OH⁸⁺ at a bond length of 0.15: bounding the mean inverse distance from the nucleus of charge 1 from both sides by a moment bootstrap

An electron moves around two fixed nuclei on the z axis: A, of charge 8, at z = −0.075, and B, of charge 1, at z = 0.075. Its distances are a from A and b from B. E is the ground-state energy. In atomic units, without the constant Coulomb energy between A and B,
  H = −∇²/2 + V, with V = −8/a − 1/b.
Take it as known from a trial state that E ≤ −37.4986. The trial state's other means are not bounds, however. The task is to bound the mean inverse distance from the nucleus of charge 1 in the exact state, without a basis set.

The configurations are |a − b| ≤ 0.15 ≤ a + b. Let c = (a² + b² − 0.0225)/(2ab), the cosine of the angle between the directions to A and B. The lowest state is unique and has no nodes, so it is a function of a and b. With Δ = ∇²,
  |∇a|² = 1, |∇b|² = 1, ∇a·∇b = c, Δa = 2/a, Δb = 2/b.
The quantity to bound is the mean of O = 1/b. In the trial state, which comes from a large variational calculation, this mean is about 5.66 (computed).

Let ψ be the lowest state, ⟨X⟩ the mean of X with weight |ψ|², and g = ∇ ln ψ. For any function f, ⟨f(H − E)⟩ = 0, which after integrating by parts reads
  ⟨f|g|²/2 + f(V − E) − Δf/4⟩ = 0.
For any vector field Y, integrating by parts gives
  ⟨Y·g + div Y/2⟩ = 0,
where div(h∇v) = ∇h·∇v + hΔv. Here Y and ∇f must stay bounded near the charges, have no jumps, and grow at most like a power, so that no boundary term is left. The bootstrap keeps a few of these identities, forgets that they come from a wave function, and allows any probability distribution of the configuration and of g that satisfies them. The bound is the most extreme mean of any allowed distribution. An identity that this distribution already satisfies can't improve it alone. One that it violates may not either, if other distributions tie with it. To prove a bound, add the identities with multipliers, so that f and Y become sums. Completing the square in g gives
  ⟨f(V − E) − Δf/4 + div Y/2 − |Y|²/(2f)⟩ ≤ 0, provided that f ≥ 0.
As f ≥ 0, this stays true with E raised to −37.4986. Call the function in these brackets U. Then if O + U ≥ C everywhere, ⟨O⟩ ≥ C, and if O − U ≤ C everywhere, ⟨O⟩ ≤ C. “Proved” means that this was verified rigorously for all configurations by Bernstein subdivision. Proved bounds are rounded outwards. Limits are for ε → 0⁺, and a vanishing probability can still add to a mean that is large there. The distributions are rounded, so they meet even the kept identities only to within about 3% of their terms.

Each round scans a list of 26 simple identities for single additions, taking each f with its matching Y. It also looks for groups, by adding all the identities up to some degree and, if they gain, dropping the least useful in turn. It sets aside additions that gain too little, are numerically doubtful, or would bring more than 6 new identities or 14 in all. Of the rest it keeps the one with the largest estimate of ln(old gap/new gap)/(n + 1), even if another has a better bound. Here n is the number of identities added, and the gap is to the trial state's mean of O. Any other additions shown are picked afterwards, and only if their bounds are worse and don't nearly tie. The tests on the distributions also come afterwards, and play no part in the choice.

First the lower bound. Start with (1), (2) and (3):
  (1) f = 1: ⟨|g|²⟩/2 − 8⟨1/a⟩ − ⟨1/b⟩ − E = 0.
  (2) Y = ∇a: ⟨∇a·g⟩ + ⟨1/a⟩ = 0.
  (3) Y = ∇b: ⟨∇b·g⟩ + ⟨1/b⟩ = 0.
With f = 1 and Y = 8∇a, ⟨O⟩ ≥ 5.498 is proved.
The allowed distribution with the smallest ⟨O⟩ is about this one (computed), which no wave function has:
  probability 0.84 at a = 0.2, b = 0.35 (on the axis, on the side of A), with g = −8∇a
  probability 0.16 at a = 0.1, b = 0.05 (between A and B, on the side of B), with g = −8∇a
  probability 2.2ε at a = ε, b = 0.15 + ε (at A), with g = −8∇a

Round 1. Some of the candidate identities, tested on this distribution with E = −37.4986:
  (4) f = a: ⟨a|g|²⟩/2 − ⟨1/a⟩/2 − 8 − ⟨a/b⟩ − E⟨a⟩ = 0.
    Here the left side is 5.89 − 4.00 − 8.00 − 0.80 + 6.90 ≈ −0.01.
  (5) Y = a∇a: ⟨a∇a·g⟩ + 3/2 = 0.
    Here the left side is −1.47 + 1.50 ≈ 0.03.
  (6) Y = a∇b: ⟨a∇b·g⟩ + ⟨a/b⟩ + ⟨c⟩/2 = 0.
    Here the left side is −1.22 + 0.80 + 0.34 ≈ −0.08.
  (7) f = b: ⟨b|g|²⟩/2 − ⟨1/b⟩/2 − 1 − 8⟨b/a⟩ − E⟨b⟩ = 0.
    Here the left side is 9.7 − 2.8 − 1.0 − 15.0 + 11.3 ≈ 2.2.
  (8) Y = b∇a: ⟨b∇a·g⟩ + ⟨b/a⟩ + ⟨c⟩/2 = 0.
    Here the left side is −2.42 + 1.88 + 0.34 ≈ −0.20.
  (9) Y = b∇b: ⟨b∇b·g⟩ + 3/2 = 0.
    Here the left side is −2.29 + 1.50 ≈ −0.79.
Adding identities to those kept so far would give (computed):
  (4), (5) and (6): no gain (meaning under about 1% of what is left to gain)
  (7), (8) and (9): ⟨O⟩ ≥ 5.549
  (4), (5), (7), (8) and (9): ⟨O⟩ ≥ 5.628
Keep (4), (5), (7), (8) and (9). Leaving one of them out would give, for example (computed):
  (4), (7), (8) and (9) alone: ⟨O⟩ ≥ 5.611
  (5), (7), (8) and (9) alone: ⟨O⟩ ≥ 5.614
With f = 1.04306 − 0.163a + 1.0822b and Y = (8.182 − 1.5a + 9.2b)∇a + (0.61 + 0.26b)∇b, ⟨O⟩ ≥ 5.627 is proved.
The allowed distribution with the smallest ⟨O⟩ is about this one (computed), which no wave function has:
  probability 0.553 at a = 0.188, b = 0.151 (on the side of B), with g = −7.9∇a − 0.55∇b
  probability 0.22 at a = 0.139, b = 0.289 (on the axis, on the side of A), with g = −7.98∇a − 0.51∇b
  probability 0.15 at a = 0.118, b = 0.268 (on the axis, on the side of A), with g = −7.97∇a − 0.52∇b
  probability 0.077 at a = 0.032, b = 0.118 (between A and B, on the side of A), with g = −7.91∇a − 0.55∇b
  probability 0.054ε at a = ε, b = 0.15 + ε (at A), with g = −7.93∇a − 0.54∇b
  probability 0.025ε at a = 1/ε, b = 1/ε + 0.15 (far away, on the axis, on the side of A), with g = −8.38∇a − 0.28∇b

Round 2. Some of the candidate identities, tested on this distribution with E = −37.4986:
  (10) f = b²: ⟨b²|g|²⟩/2 − 3/2 − 8⟨b²/a⟩ − ⟨b⟩ − E⟨b²⟩ = 0.
    Here the left side tends to +∞.
  (11) Y = b²∇a: ⟨b²∇a·g⟩ + ⟨b²/a⟩ + ⟨bc⟩ = 0.
    Here the left side tends to −∞.
  (12) Y = b²∇b: ⟨b²∇b·g⟩ + 2⟨b⟩ = 0.
    Here the left side tends to −∞.
  (13) f = a²: ⟨a²|g|²⟩/2 − 3/2 − ⟨a²/b⟩ − 8⟨a⟩ − E⟨a²⟩ = 0.
    Here the left side tends to +∞.
  (14) Y = a²∇a: ⟨a²∇a·g⟩ + 2⟨a⟩ = 0.
    Here the left side tends to −∞.
  (15) Y = a²∇b: ⟨a²∇b·g⟩ + ⟨a²/b⟩ + ⟨ac⟩ = 0.
    Here the left side tends to −∞.
  (6) as above.
    Here the left side is −1.18 + 0.88 + 0.32 ≈ 0.02.
Adding identities to those kept so far would give (computed):
  (13), (14) and (15): no gain
  (10), (11) and (12): ⟨O⟩ ≥ 5.650
  (6): no gain
Keep (10), (11) and (12). Leaving one of them out would give, for example (computed):
  (10) and (11) alone: ⟨O⟩ ≥ 5.644
  (10) and (12) alone: ⟨O⟩ ≥ 5.638
With f = 1.03575 − 0.099a + 1.044b + 0.26b² and Y = (8.179 − a + 8.6b + 3b²)∇a + (0.554 + 0.87b − 0.8b²)∇b, ⟨O⟩ ≥ 5.649 is proved.
One more round was tried, but did not end in a better proved bound.

Now the upper bound. Start with (1), (2) and (3).
With f = 0.4 and Y = 3.2∇a + 1.4∇b, ⟨O⟩ ≤ 11.5 is proved.
The allowed distribution with the largest ⟨O⟩ is about this one (computed), which no wave function has:
  probability 1 at a = 0.2, b = 0.35 (on the axis, on the side of A), with g = −8∇a − 3.5∇b
  probability 8.6ε at a = 0.15 + ε, b = ε (at B), with g = −8∇a − 3.5∇b
  probability 6.5ε at a = ε, b = 0.15 + ε (at A), with g = −8∇a − 3.5∇b

Round 1. Some of the candidate identities, tested on this distribution with E = −37.4986:
  (4) as above.
    Here the left side is 13.2 − 5.8 − 8.0 − 1.9 + 7.5 ≈ 5.0.
  (5) as above.
    Here the left side is −2.30 + 1.50 ≈ −0.80.
  (6) as above.
    Here the left side is −2.30 + 1.86 + 0.50 ≈ 0.06.
  (9) as above.
    Here the left side is −4.03 + 1.50 ≈ −2.53.
  (13) as above.
    Here the left side is 2.65 − 1.50 − 0.31 − 1.60 + 1.50 ≈ 0.74.
  (14) as above.
    Here the left side is −0.460 + 0.400 ≈ −0.060.
  (15) as above.
    Here the left side is −0.460 + 0.308 + 0.200 ≈ 0.048.
  (10) as above.
    Here the left side is 8.10 − 1.50 − 6.07 − 0.35 + 4.59 ≈ 4.77.
  (11) as above.
    Here the left side is −1.41 + 0.76 + 0.35 ≈ −0.30.
  (12) as above.
    Here the left side is −1.41 + 0.70 ≈ −0.71.
  (7) as above.
    Here the left side is 23.1 − 5.7 − 1.0 − 21.8 + 13.1 ≈ 7.7.
  (8) as above.
    Here the left side is −4.03 + 2.73 + 0.50 ≈ −0.80.
Adding identities to those kept so far would give (computed):
  (4), (5) and (6): ⟨O⟩ ≤ 8.6
  (13), (14) and (15): ⟨O⟩ ≤ 9.0
  (10), (11) and (12): ⟨O⟩ ≤ 9.4
  (7), (8) and (9): ⟨O⟩ ≤ 8.9
  (4), (6) and (9): ⟨O⟩ ≤ 7.2
Keep (4), (6) and (9). Leaving one of them out would give, for example (computed):
  (4) and (6) alone: ⟨O⟩ ≤ 9.5
  (4) and (9) alone: no gain
With f = 0.454 + 0.6a and Y = 4.3∇a + (0.5 + 7a − 2b)∇b, ⟨O⟩ ≤ 7.26 is proved.
The allowed distribution with the largest ⟨O⟩ is about this one (computed), which no wave function has:
  probability 0.77 at a = 0.087, b = 0.183 (on the side of A), with g = −8.49∇a − 1.5∇b
  probability 0.23 at a = 0.41, b = 0.26 (on the axis, on the side of B), with g = −6.14∇a − 4.07∇b
  probability 2.1ε at a = 0.15 + ε, b = ε (at B), with g = −7.9∇a − 2.85∇b

Round 2. Some of the candidate identities, tested on this distribution with E = −37.4986:
  (13) as above.
    Here the left side is 2.28 − 1.50 − 0.23 − 1.29 + 1.67 ≈ 0.93.
  (14) as above.
    Here the left side is −0.449 + 0.323 ≈ −0.126.
  (15) as above.
    Here the left side is −0.432 + 0.228 + 0.133 ≈ −0.071.
  (8) as above.
    Here the left side is −1.93 + 1.77 + 0.34 ≈ 0.18.
  (7) as above.
    Here the left side is 9.4 − 3.6 − 1.0 − 14.1 + 7.5 ≈ −1.8.
Adding identities to those kept so far would give (computed):
  (13), (14) and (15): ⟨O⟩ ≤ 6.32
  (8): ⟨O⟩ ≤ 6.93
  (7) and (8): ⟨O⟩ ≤ 6.80
Keep (13), (14) and (15). Leaving one of them out would give, for example (computed):
  (13) and (14) alone: ⟨O⟩ ≤ 6.73
  (13) and (15) alone: ⟨O⟩ ≤ 6.44
With f = 1.027 − 0.06a + 0.3a² and Y = (8.2 − 17a²)∇a + (0.94 + 5a − 3b + 15a²)∇b, ⟨O⟩ ≤ 6.36 is proved.
The allowed distribution with the largest ⟨O⟩ is about this one (computed), which no wave function has:
  probability 0.553 at a = 0.087, b = 0.169 (on the side of A), with g = −7.88∇a − 0.96∇b
  probability 0.44 at a = 0.283, b = 0.286 (on the side of A), with g = −6.61∇a − 2.61∇b
  probability 0.007 at a = 0.01, b = 0.16 (on the axis, on the side of A), with g = −7.99∇a − 0.5∇b
  probability 1.5ε at a = 0.15 + ε, b = ε (at B), with g = −7.63∇a − 2∇b

Round 3. Some of the candidate identities, tested on this distribution with E = −37.4986:
  (7) as above.
    Here the left side is 8.4 − 3.2 − 1.0 − 13.0 + 8.3 ≈ −0.5.
  (8) as above.
    Here the left side is −1.90 + 1.63 + 0.32 ≈ 0.05.
  (11) as above.
    Here the left side is −0.452 + 0.327 + 0.153 ≈ 0.028.
Adding identities to those kept so far would give (computed):
  (7) and (8): ⟨O⟩ ≤ 6.13
  (11): ⟨O⟩ ≤ 6.27
Keep (7) and (8). Leaving one of them out would give, for example (computed):
  (8) alone: ⟨O⟩ ≤ 6.26
  (7) alone: ⟨O⟩ ≤ 6.22
With f = 0.595 − 0.06a − b + 0.7a² and Y = (4.43 − 6b − 5a²)∇a + (0.54 + 2.6a − 3.5b + 8a²)∇b, ⟨O⟩ ≤ 6.15 is proved.
The allowed distribution with the largest ⟨O⟩ is about this one (computed), which no wave function has:
  probability 0.559 at a = 0.088, b = 0.169 (on the side of A), with g = −7.93∇a − 0.56∇b
  probability 0.4 at a = 0.29, b = 0.32 (on the side of A), with g = −6.6∇a − 2.68∇b
  probability 0.041 at a = 0.176, b = 0.026 (on the axis, on the side of B), with g = −7.1∇a − 2∇b
  probability 0.61ε at a = ε, b = 0.15 + ε (at A), with g = −7.93∇a − 0.034∇b

Round 4. Some of the candidate identities, tested on this distribution with E = −37.4986:
  (10) as above.
    Here the left side is 2.22 − 1.50 − 2.69 − 0.22 + 2.14 ≈ −0.05.
  (11) as above.
    Here the left side is −0.498 + 0.337 + 0.158 ≈ −0.003.
  (5) as above.
    Here the left side is −1.51 + 1.50 ≈ −0.01.
  (12) as above.
    Here the left side is −0.417 + 0.447 ≈ 0.030.
  (16) Y = ab∇a: ⟨ab∇a·g⟩ + 3⟨b⟩/2 + ⟨ac⟩/2 = 0.
    Here the left side is −0.403 + 0.335 + 0.066 ≈ −0.002.
Adding identities to those kept so far would give (computed):
  (5): ⟨O⟩ ≤ 6.13
  (10), (11) and (12): ⟨O⟩ ≤ 5.96
  (16): ⟨O⟩ ≤ 6.13
Keep (10), (11) and (12). Leaving one of them out would give, for example (computed):
  (10) and (11) alone: ⟨O⟩ ≤ 6.10
  (10) and (12) alone: ⟨O⟩ ≤ 5.97
With f = 0.6779 − 0.013a − 1.2b + 0.35a² + 0.4b² and Y = (4.784 − 4b − 6a² − 6b²)∇a + (0.67 + 1.85a − 5.06b + 8a² + 6b²)∇b, ⟨O⟩ ≤ 5.97 is proved.

Together, 5.649 ≤ ⟨O⟩ ≤ 5.97.